Anticommutation bounds for the Kitaev model in a field on a pair of 8-rings joined by one bond

With Pauli matrices X, Y, Z on 16 sites, H is the sum of
−2XᵢXⱼ on i–j = 1–8, 2–3, 4–5, 9–10, 12–13, 15–16
−YᵢYⱼ on i–j = 1–2, 5–6, 7–8, 9–16, 10–11, 13–14
−ZᵢZⱼ on i–j = 1–9, 3–4, 6–7, 11–12, 14–15
−2Zᵢ on every site
Bound its lowest eigenvalue E₀.

Bounds, including those on the stars' eigenvalues, are rounded outwards (lower ones down, upper ones up). Percentages come from the printed bounds.

The 33 terms alone give E₀ ≥ −22×2 − 11×1 = −55. If strings P anticommute in pairs, (Σ cP)² = Σ c². Split H into such groups, and add up their minima:
  −2X₁X₈ − Y₇Y₈ − 2Z₈ ≥ −3
  −2X₂X₃ − Y₁Y₂ − 2Z₂ ≥ −3
  −2X₄X₅ − Y₅Y₆ − 2Z₅ ≥ −3
  −2X₉X₁₀ − Y₁₀Y₁₁ − 2Z₁₀ ≥ −3
  −2X₁₂X₁₃ − Y₁₃Y₁₄ − 2Z₁₃ ≥ −3
  −2X₁₅X₁₆ − Y₉Y₁₆ − 2Z₁₆ ≥ −3
  the 15 terms left, one by one, ≥ −25
So E₀ ≥ −6×3 − 5×1 − 10×2 ≥ −43.000.

Halving some terms between two groups does better:
  −X₁X₈ − 0.5Y₁Y₂ − 2Z₁ ≥ −√5.25
  −X₁X₈ − 0.5Y₇Y₈ − 2Z₈ ≥ −√5.25
  −X₂X₃ − 0.5Y₁Y₂ − 2Z₂ ≥ −√5.25
  −X₂X₃ − 2Z₃ ≥ −√5
  −X₄X₅ − 0.5Y₅Y₆ − 2Z₅ ≥ −√5.25
  −X₄X₅ − 2Z₄ ≥ −√5
  −X₉X₁₀ − 0.5Y₉Y₁₆ − 2Z₉ ≥ −√5.25
  −X₉X₁₀ − 0.5Y₁₀Y₁₁ − 2Z₁₀ ≥ −√5.25
  −X₁₂X₁₃ − 0.5Y₁₃Y₁₄ − 2Z₁₃ ≥ −√5.25
  −X₁₂X₁₃ − 2Z₁₂ ≥ −√5
  −X₁₅X₁₆ − 0.5Y₉Y₁₆ − 2Z₁₆ ≥ −√5.25
  −X₁₅X₁₆ − 2Z₁₅ ≥ −√5
  −0.5Y₅Y₆ − 2Z₆ ≥ −√4.25
  −0.5Y₇Y₈ − 2Z₇ ≥ −√4.25
  −0.5Y₁₀Y₁₁ − 2Z₁₁ ≥ −√4.25
  −0.5Y₁₃Y₁₄ − 2Z₁₄ ≥ −√4.25
  the 5 terms left, one by one, ≥ −5
So E₀ ≥ −8×√5.25 − 4×√5 − 4×√4.25 − 5×1 ≥ −40.521.

Or split H into stars, each with the field on a site and half of each of its bonds. Their lowest eigenvalues are at least −2.739 for {1,9}, −2.292 for {2,5,8,10,13,16}, −2.693 for {3,4,12,15} and −2.55 for {6,7,11,14}, so E₀ ≥ −40.202.

From above, take a stabilizer state with Z₁ = Z₂ = Z₃ = Z₄ = Z₅ = Z₆ = Z₇ = Z₈ = Z₉ = Z₁₀ = Z₁₁ = Z₁₂ = Z₁₃ = Z₁₄ = Z₁₅ = Z₁₆ = +1. Then Z₁Z₉ = Z₁·Z₉ = +1, Z₃Z₄ = Z₃·Z₄ = +1, Z₆Z₇ = Z₆·Z₇ = +1, Z₁₁Z₁₂ = Z₁₁·Z₁₂ = +1 and Z₁₄Z₁₅ = Z₁₄·Z₁₅ = +1. The other 12 terms average 0, as each anticommutes with one of these (X₁X₈ with Z₁, X₂X₃ with Z₂, X₄X₅ with Z₄, X₉X₁₀ with Z₉, X₁₂X₁₃ with Z₁₂, X₁₅X₁₆ with Z₁₅, Y₁Y₂ with Z₁, Y₅Y₆ with Z₅, …). So E₀ ≤ −16×2 − 5×1 = −37.

A Lanczos vector on 65,536 states certifies E₀ ≤ −39.86938. Relative to that upper bound, the groups are 1.6% off, the stars 0.83% and the stabilizer state 7.2%. A moment bound minimizes ⟨H⟩ requiring only ⟨O†O⟩ ≥ 0, for O in the span of 1 and:
  the 48 single Paulis (188 moments after symmetry): E₀ ≥ −40.543, 1.7% off
  the 33 terms, knowing only which anticommute (Lovász): E₀ ≥ −40.117, 0.62% off
  the terms, with their true products (502 moments): E₀ ≥ −39.934, 0.16% off
  + all strings on a site or bond (1914 moments, 2 s): E₀ ≥ −39.8696, <0.001% off
  + products of touching terms (2402 moments, 4 s): E₀ ≥ −39.8695, <0.001% off

Uncertified means of each type of term:
term | Lovász | last relaxation | a ground state
XX | 0.389 | 0.368 | 0.368
YY | 0.213 | 0.181 | 0.180
ZZ | 0.930 | 0.898 | 0.898
Z | 0.922 | 0.934 | 0.934